Bosons with pair hopping on the diamond lattice at filling 1

Each site of the infinite diamond lattice holds any number of bosons, n = b†b. A site has 4 neighbours.
H = −Σ_⟨ij⟩ K_ij + Σ u_i, with K_ij = b_i†b_j + (1/3)b_i†²b_j² + h.c. and u = 4n(n − 1).
Bound e, the lowest energy per site at mean density ⟨n⟩ = 1.

Bounds and percentage ranges are rounded outwards (lower ends down, upper ends up). Gaps and other percentages come from the printed numbers.

Anderson's bound writes H as a sum of overlapping cluster Hamiltonians h, each at least its lowest level. Single bonds need no chemical potential here. Each h conserves N = Σ n, so small N can be diagonalized (levels at or near the minimum are rounded down, to certified floors). For the tail of large N, h is bounded by a sum of one-site floors, since K_ij ≤ κ_i + κ_j with κ = (2/3)n + (1/3)n².
A bond has h = −K₁₂ + ¼(u₁ + u₂). On |1, 1⟩, |2, 0⟩ (symmetrized) it is [0, −2; −2, 4/3]. For N = 0…3 the lowest levels are 0, −1, −1.4416, −1.163. For whole n the floor is (2/3)n² − (5/3)n ≥ 0.6n − 28/15 on each end, so h ≥ 0.6N − 56/15, which is at least −1.3334 from N = 4 on. So e ≥ 2 × (−1.4416) ≥ −2.884.

For the star of bonds around a site, let h be 0.57u − 0.28n at the centre, plus the mean of 0.43u + 0.52n − 2K over its 4 neighbours. For N = 0…10 the lowest levels are 0, −1.096, −1.602, −1.918, −2.077, −2.0789, −1.912, −1.579, −1.084, −0.428, 0.389. For whole n the floor is (121/75)n² − (292/75)n ≥ 0.7n − 2.98 on the centre and (79/300)n² − (19/30)n ≥ 0.7n − 1.63 on each of 4 tips, so h ≥ 0.7N − 9.5, which is at least −1.8 from N = 11 on. The stars add up to H with u replaced by u + 0.24n, so e ≥ −0.24 − 2.0789 ≥ −2.319.

Trial states bound e from above. The best Gutzwiller product of one-site states that was found has probabilities P(0), P(1), … ≈ 0.249, 0.538, 0.182, 0.028, 0.003, <0.001, … with |⟨b⟩| = 0.95. From its unrounded amplitudes, on-site energy 2.2925 and hopping −4.2721 give e ≤ −1.979. Products of clusters of 2 sites, holding 1/4 of the bonds, give −1.997. Those of 4 sites, holding 3/8 of the bonds, give −2.007.

In the table, a cluster's bonds first have equal weights within a class, each with its share of its ends. Then each u, n and bond gets its own weight. The chemical potential is optimized for every entry. Sectors up to the listed N are certified one by one, on symmetric states, which hold the lowest level by Perron–Frobenius. A double star is a bond and every bond that touches it. Gaps from the reweighted bounds to −2.007 are relative to T = 4.25, the size of the hopping energy in the cluster product.
clusters | sites | N ≤ | states in the largest sector | e ≥ (equal) | e ≥ (reweighted) | gap | seconds
bonds | 2 | 24 | 13 | −2.884 | −2.884 | 21% | 0.05
stars | 5 | 10 | 94 | −2.328 | −2.319 | 7.3% | 0.1
hexagons | 6 | 12 | 561 | −2.332 | −2.332 | 7.6% | 0.2
double stars | 8 | 19 | 20449 | −2.245 | −2.219 | 5.0% | 7

Once averaged over the lattice's symmetries, a state has the same ⟨n⟩, ⟨u⟩ and ⟨K⟩ throughout each class, and reweighting exploits that. The optimum of the equally weighted double stars has these uncertified averages:
part | averages | its best share of the class's u or K
α: 2 sites of degree 4 | ⟨n⟩ = 1.00, ⟨u⟩ = 2.07 | 0.69
β: 6 sites of degree 1 | ⟨n⟩ = 1.00, ⟨u⟩ = 1.89 | 0.31
1 bond α–α | ⟨K⟩ = 2.01 | 0.30
6 bonds α–β | ⟨K⟩ = 2.14 | 0.70
After reweighting, ⟨u⟩ = 2.03 on sites and ⟨K⟩ = 2.13 on bonds. Leaving the weights of n, of u or of the bonds unoptimized gives −2.220, −2.237 or −2.241. With all weights free, also making equivalent sites agree on every P(n) up to n = 4 adds nothing visible. At the reweighted optimum (−2.219) the 8-site cluster has N = 8, and P(n) ≈ 0.229, 0.567, 0.182, 0.021, 0.001, <0.001, … on a site of degree 4, against 0.245, 0.543, 0.182, 0.027, 0.003, <0.001, … in the cluster product. Thus −2.219 ≤ e ≤ −2.007, and the Gutzwiller bound is too high by 0.65% to 5.7% of T.

With the hopping scaled by s, using reweighted stars:
s | e ≥ | Gutzwiller e ≤ | its largest |⟨b⟩|
1/4 | −0.089 | 0.000 | 0
1/2 | −0.505 | −0.208 | 0.74
3/4 | −1.310 | −0.979 | 0.90
5/4 | −3.426 | −3.094 | 0.98
As e is concave in s, the true hopping energy at s = 1 is at least (−3.426 + 2.007)/0.25 = −5.676 and at most (−2.007 + 0.505)/0.5 = −3.004.